9 to 70 fermions held together by a Coulomb-plus-linear potential

N identical fermions move in the three-dimensional continuum at zero total momentum, with H = Σpᵢ²/2m + Σv(rᵢⱼ) over all pairs and v(r) = r − 2/r. Units are ħ = m = 1. They have four spin states. Bound the bottom E of the spectrum when these hold 3 + 3 + 2 + 1, 5 + 4 + 3 + 2, 8 + 7 + 3 + 3 or 20 + 19 + 17 + 14 particles.

Bounds are rounded outwards (lower ones down, upper ones up), with each boson energy in the summary rounded up. Gaps come from the printed numbers.

Pairs. At zero total momentum H is the sum over pairs of ap² + v with a = 2/N (Hall–Post), so an even pair is above that operator's lowest even level, and an odd pair above its lowest odd one. Even pairs outnumber odd ones by at most Σ(column − row) over the Young diagram whose columns are the spin populations.
Stars. H is also half the sum, over each choice of a central particle, of the others moving independently around it in ap² + v with a = 1/(N − 1) (Lévy-Leblond). They must fill its levels by Pauli's rule. Let Fₙ be the sum of the lowest n states; labels such as 1p count the levels within a partial wave. A spin state with n particles then contributes [(N − n)Fₙ + nFₙ₋₁]/2.
Upper bounds come from determinants of oscillator orbitals, the lowest being exp(−r²/2s), filled in the order x, y, z, xx, xy, xz, yy, …. With Q quanta, their internal kinetic energy is (Q + (3/2)(N − 1))/2s, and their potential energy is a sum of Talmi integrals Iₖ, the means of v in the densities r²ᵏ exp(−r²/2s). As v is concave in r², any tangent α + λr² lies above it, and that solvable problem bounds E from the same side (envelope theory).

N = 3 + 3 + 2 + 1. At a = 2/9 the even and odd levels are at least −4.175 and −0.185. The diagram gives 3, so on average at least 16.5 of the 36 pairs are odd, and E ≥ 19.5 × (−4.175) + 16.5 × (−0.185) ≥ −84.5. At a = 1/8 the lowest states are at or above −7.814 (1s) and −1.419 (1p ×3), so E ≥ 6 F₃ + 6.5 F₂ + 5 F₁ = 6 × (−10.652) + 6.5 × (−9.233) + 5 × (−7.814) ≥ −163.0. The determinant has Q = 5 and ⟨H⟩ = 8.5/s + (35/2)I₀ + (29/2)I₁ + 4I₂. At s = 0.1, I₀, I₁, … ≈ −4.542, −2.691, −1.884, so ⟨H⟩ ≈ 85.0 − 126.0 and E ≤ −41.0. The tangent at r = 0.773 has α ≈ −3.494 and λ ≈ 2.812, so E ≤ 36α + 17√(18λ) ≤ −4.8.

N = 5 + 4 + 3 + 2. At a = 1/7 the even and odd levels are at least −6.788 and −1.097. The diagram gives −4, so on average at least 47.5 of the 91 pairs are odd, and E ≥ 43.5 × (−6.788) + 47.5 × (−1.097) ≥ −347.4. At a = 1/13 the lowest states are at or above −12.885 (1s), −2.878 (1p ×3) and −2.802 (2s), so E ≥ 4.5 F₅ + 7.5 F₄ + 7.5 F₃ + 7.5 F₂ + F₁ = 4.5 × (−24.321) + 7.5 × (−21.519) + 7.5 × (−18.641) + 7.5 × (−15.763) + 1 × (−12.885) ≥ −541.8. The determinant has Q = 11 and ⟨H⟩ = 15.25/s + (139/4)I₀ + (83/2)I₁ + (35/4)I₂ + 6I₃. At s = 0.0617, I₀, I₁, … ≈ −6.028, −3.754, −2.792, −2.212, so ⟨H⟩ ≈ 247.2 − 403.0 and E ≤ −155.8. The tangent at r = 0.649 has α ≈ −4.298 and λ ≈ 4.429, so E ≤ 91α + 30.5√(28λ) ≤ −51.4.

N = 8 + 7 + 3 + 3. At a = 2/21 the even and odd levels are at least −10.36 and −2.18. The diagram gives −33, so on average at least 121.5 of the 210 pairs are odd, and E ≥ 88.5 × (−10.36) + 121.5 × (−2.18) ≥ −1182. At a = 1/20 the lowest states are at or above −19.93 (1s), −4.76 (1p ×3), −4.71 (2s) and −1.73 (1d ×5), so E ≥ 6.5 F₈ + 11 F₇ + 3.5 F₆ + 18 F₃ + 3 F₂ = 6.5 × (−44.11) + 11 × (−42.38) + 3.5 × (−40.65) + 18 × (−29.45) + 3 × (−24.69) ≥ −1500. The determinant has Q = 24 and ⟨H⟩ = 27/s + (1961/32)I₀ + (1537/16)I₁ + (31/4)I₂ + (627/16)I₃ + (183/32)I₄. At s = 0.0436, I₀, I₁, … ≈ −7.3091, −4.6506, −3.5428, −2.8844, −2.4285, so ⟨H⟩ ≈ 619.3 − 1049.0 and E ≤ −429. The tangent at r = 0.592 has α ≈ −4.772 and λ ≈ 5.664, so E ≤ 210α + 54√(42λ) ≤ −169.

N = 20 + 19 + 17 + 14. At a = 1/35 the even and odd levels are at least −34.96 and −8.61. The diagram gives −493, so at least 1454 of the 2415 pairs are odd, and E ≥ 961 × (−34.96) + 1454 × (−8.61) ≥ −46116. At a = 1/69 the lowest states are at or above −68.98 (1s), −17.18 (1p ×3), −17.17 (2s), −7.52 (1d ×5), −7.49 (2p ×3), −7.48 (3s) and −4.06 (1f ×7), so E ≥ 25 F₂₀ + 35.5 F₁₉ + 9.5 F₁₈ + 26.5 F₁₇ + 8.5 F₁₆ + 28 F₁₄ + 7 F₁₃ = 25 × (−229.60) + 35.5 × (−225.54) + 9.5 × (−221.48) + 26.5 × (−217.42) + 8.5 × (−213.36) + 28 × (−205.24) + 7 × (−197.76) ≥ −30557. The determinant has Q = 150 and ⟨H⟩ = 126.75/s + ⟨V⟩. At s = 0.011, ⟨H⟩ ≈ 11523 − 21720 and E ≤ −10197. The tangent at r = 0.361 has α ≈ −8.1297 and λ ≈ 22.641, so E ≤ 2415α + 253.5√(140λ) ≤ −5361.

Summary. The first bound puts every pair in the even level. The gap is between the best lower bound and the upper one, relative to the trial state's kinetic energy.
N | no Pauli rule | parity | stars | upper bound | gap
3 + 3 + 2 + 1 | −150.3 | −84.5 | −163.0 | −41.0 | 51% (parity)
5 + 4 + 3 + 2 | −617.8 | −347.4 | −541.8 | −155.8 | 78% (parity)
8 + 7 + 3 + 3 | −2176 | −1182 | −1500 | −429 | 122% (parity)
20 + 19 + 17 + 14 | −84429 | −46116 | −30557 | −10197 | 177% (stars)
Subtracting the energy of a Gaussian state of as many bosons proves that antisymmetry costs at least −84.5 + 125.7 = 41.2 for N = 9, −347.4 + 521.3 = 173.9 for N = 14, −1182 + 1841 = 659 for N = 21 and −30557 + 71643 = 41086 for N = 70.